Proving the ground-state spin of a seven-site piece of the triangular lattice as the repulsion varies

The sites, with one orbital each, lie on a triangular grid:

   1   2
 3   4   5   6
           7

The 10 nearest-neighbour bonds are 1–2, 3–4–5–6–7, 1–3, 1–4, 2–4, 2–5 and 5–7. The Hamiltonian is H = −t Σ hᵢⱼ + U Σ nᵢ↑nᵢ↓ + V Σ (nᵢ − 1)(nⱼ − 1), where hᵢⱼ = Σσ (c†ᵢσ cⱼσ + h.c.) hops along a bond. Here t = −1 and V = 3 on the bonds, so energies are in units of |t|.

E(S) is the finite model's lowest energy with six electrons and total spin S. Which spin is lowest at each point of 1.5 ≤ U ≤ 6?

Lower bounds are rounded down, intervals where the spin is proved are rounded inwards, and those that contain a crossing outwards. Percentages come from the printed intervals.

The one-electron levels are −1.844, −1.541, −1, −0.676, 0.189, 1.778 and 3.094, so six free electrons close a shell below a gap of 0.324. Values on a grid prove nothing in between, but each E is a minimum of functions linear in U, and so is concave. It therefore lies above the chord through any two lower bounds, between their points, and below the straight line ⟨H(U)⟩ of any one trial state, whose slope is that state's number of doubly occupied sites. The lower bounds below come from verified Cholesky factorizations (the numbers of multiplets are 490 for S = 0 and 588 for S = 1; 2.1 s in all), and the lines from the lowest state at each point, rounded upwards.

U | E(0) ≥ | line above E(0) | E(1) ≥ | line above E(1) | other spins ≥
1.5 | −13.2290 | −15.9525 + 1.8158U | −13.2068 | −15.9018 + 1.7968U | −8.8213
2.5 | −11.4485 | −15.8015 + 1.7413U | −11.4419 | −15.7612 + 1.7278U | −7.9952
3 | −10.5899 | −15.6631 + 1.6911U | −10.5899 | −15.6245 + 1.6783U | −7.6011
3.2 | −10.2540 | −15.589 + 1.6673U | −10.2566 | −15.55 + 1.6543U | −7.4476
3.5 | −9.7598 | −15.4508 + 1.6261U | −9.7664 | −15.4089 + 1.6122U | −7.2224
4 | −8.9677 | −15.1189 + 1.5379U | −8.9820 | −15.0627 + 1.5202U | −6.8613
4.5 | −8.2280 | −14.5893 + 1.4137U | −8.2530 | −14.4968 + 1.3876U | −6.5201
5 | −7.5623 | −13.7664 + 1.2409U | −7.6033 | −13.6181 + 1.203U | −6.2011
5.5 | −6.9931 | −12.6818 + 1.0344U | −7.0543 | −12.5244 + 0.9946U | −5.9060
6 | −6.5244 | −11.6102 + 0.8477U | −6.6027 | −11.5221 + 0.82U | −5.6360

The lines above E(1) from U = 5.5 and 6 meet at U ≈ 5.74055, at a height of −6.8148. The nearest rival chord, under E(0), is at −6.7676 there and clears both ends too, so S = 1 on that whole interval. Between U = 1.5 and 2.5, the chord under E(1) minus the line −15.9525 + 1.8158U above E(0) goes from 0.0220 to −0.0289, which gives S = 0 from 1.5 up to 1.93. Between U = 3.5 and 4, the chord under E(0) minus the line −15.4089 + 1.6122U above E(1) goes from 0.0064 to −0.0076, which gives S = 1 from 3.5 up to 3.72. The points were chosen one at a time, each near the middle of a long stretch that was still open. Using every interval's chords and the lines from its two ends, they decide this much:

point added | proved | share of the range left open
1.5 and 6 | S = 0 on (1.5, 1.56); S = 1 on (5.89, 6) | 96%
4 | S = 0 on (1.5, 1.67); S = 1 on (3.93, 4.04) and (5.81, 6) | 90%
3 | S = 0 on (1.5, 1.8); S = 1 on (3.87, 4.04) and (5.81, 6) | 85%
5 | S = 0 on (1.5, 1.8); S = 1 on (3.87, 4.12), (4.8, 5.24) and (5.65, 6) | 70%
2.5 | S = 0 on (1.5, 1.93) and (2.24, 2.67); S = 1 on (3.87, 4.12), (4.8, 5.24) and (5.65, 6) | 58%
3.5 | S = 0 on (1.5, 1.93) and (2.24, 2.67); S = 1 on (3.37, 3.72), (3.78, 4.12), (4.8, 5.24) and (5.65, 6) | 48%
4.5 | S = 0 on (1.5, 1.93) and (2.24, 2.67); S = 1 on (3.37, 3.72), (3.78, 5.24) and (5.65, 6) | 33%
5.5 | S = 0 on (1.5, 1.93) and (2.24, 2.67); S = 1 on (3.37, 3.72) and (3.78, 6) | 24%
3.2 | S = 0 on (1.5, 1.93) and (2.24, 2.67); S = 1 on (3.12, 3.72) and (3.78, 6) | 18%

The singlet and the triplet cross somewhere in 2.67 ≤ U ≤ 3.12. At U = 3 their lines' slopes are 1.6911 and 1.6783, so raising U favours the triplet.